Relaxation rate of a birth–death process with pairwise autocatalysis

A count n = 0, 1, 2, … rises by one at rate b(n) = 12 + 0.1n(n − 1) (inflow + pairwise autocatalysis) and falls by one at rate d(n) = 0.2n(n + 6) (recombination with an excess partner). Bound the generator's gap Δ, with no cut-off on n.

Bounds are rounded outwards (lower ones down, upper ones up), and the constant B in Hardy's inequality is rounded up. Percentages come from the printed bounds.

For any observable f, the differences f(n+1) − f(n) decay under a tridiagonal matrix whose row n is −d(n), a(n) = b(n) + d(n+1), −b(n+1). Constants drop out, so its lowest level is Δ. A positive trial vector with successive ratios v(n) gives Chen's Barta-type bound Δ ≥ inf κ(n), κ = a(n) − d(n)/v(n−1) − b(n+1)v(n).
With v = 1, κ = 0.2n + 1.4, and runs 1.4, 1.6, 1.8, 2, 2.2, 2.4, …. Its least value is at n = 0, so Δ ≥ 7/5.

From π(n+1)/π(n) = b(n)/d(n+1), the equilibrium π runs 0.0012, 0.0106, 0.0398, 0.0899, 0.1416, 0.1699, 0.1652, 0.1361, 0.0985, 0.0642, 0.0385, 0.0216, 0.0115, 0.0059, 0.0029, …, with median 6. Hardy's inequality gives Δ ≥ 1/(4B), where B is the largest product of a tail's probability and the resistance Σ1/(πb) between it and the median. From the unrounded π, the largest on each side are 0.283 × 0.955 for n ≤ 4 and 0.147 × 1.43 for n ≥ 9. So Δ ≥ 1/(4 × 0.271) ≥ 0.922.

To force κ ≥ x, take p(n) = b(n+1)v(n) from the pivots p(n) = a(n) − x − b(n)d(n)/p(n−1):
n | b | d | a | p at x = 2.59, rounded down | at 2.6, up
0 | 12 | 0 | 13.4 | 10.81 | 10.8
1 | 12 | 1.4 | 15.2 | 11.055 | 11.045
2 | 12.2 | 3.2 | 17.6 | 11.478 | 11.466
3 | 12.6 | 5.4 | 20.6 | 12.082 | 12.066
4 | 13.2 | 8 | 24.2 | 12.869 | 12.849
5 | 14 | 11 | 28.4 | 13.843 | 13.815
6 | 15 | 14.4 | 33.2 | 15.006 | 14.965
7 | 16.2 | 18.2 | 38.6 | 16.361 | 16.299
8 | 17.6 | 22.4 | 44.6 | 17.913 | 17.813
9 | 19.2 | 27 | 51.2 | 19.67 | 19.498
10 | 21 | 32 | 58.4 | 21.646 | 21.335
11 | 23 | 37.4 | 66.2 | 23.87 | 23.282
12 | 25.2 | 43.2 | 74.6 | 26.402 | 25.242
13 | 27.6 | 49.4 | 83.6 | 29.368 | 26.986
14 | 30.2 | 56 | 93.2 | 33.023 | 27.931
15 | 33 | 63 | 103.4 | – | 26.367
16 | 36 | 70.4 | 114.2 | – | 15.48
17 | 39.2 | 78.2 | 125.6 | – | −75.025
As p(14) ≥ b(15), continue with v = 1. Then κ(15 + j) − 2.59 ≥ 0.2j + 1.81 ≥ 0, so Δ ≥ 2.59. The pivot −75.025 shows that a finite block has a level at or below 2.6, so Δ ≤ 2.6.

The same two tests, with x optimized:
pivots kept | tail v | Δ ≥ | Δ ≤ | width over the best upper bound | seconds
4 | 1 | 1.90 | 6.52 | 178% | 0.02
7 | 1 | 2.29 | 3.98 | 65% | 0.02
11 | 1 | 2.546 | 2.85 | 12% | 0.02
14 | 1 | 2.5868 | 2.643 | 2.2% | 0.02
18 | 1 | 2.59382 | 2.5978 | 0.15% | 0.02
21 | 1 | 2.59419 | 2.59464 | 0.017% | 0.02
25 | 1 | 2.59423 | 2.59426 | 0.0012% | 0.02

So 2.59423 ≤ Δ ≤ 2.59426, a width of 0.0012% of the upper bound. Hardy reaches 36% of that bound, and v = 1 reaches 54%. The test function n has ⟨b⟩/Var n ≈ 15.6/5.90, about 1.02 times that bound (uncertified).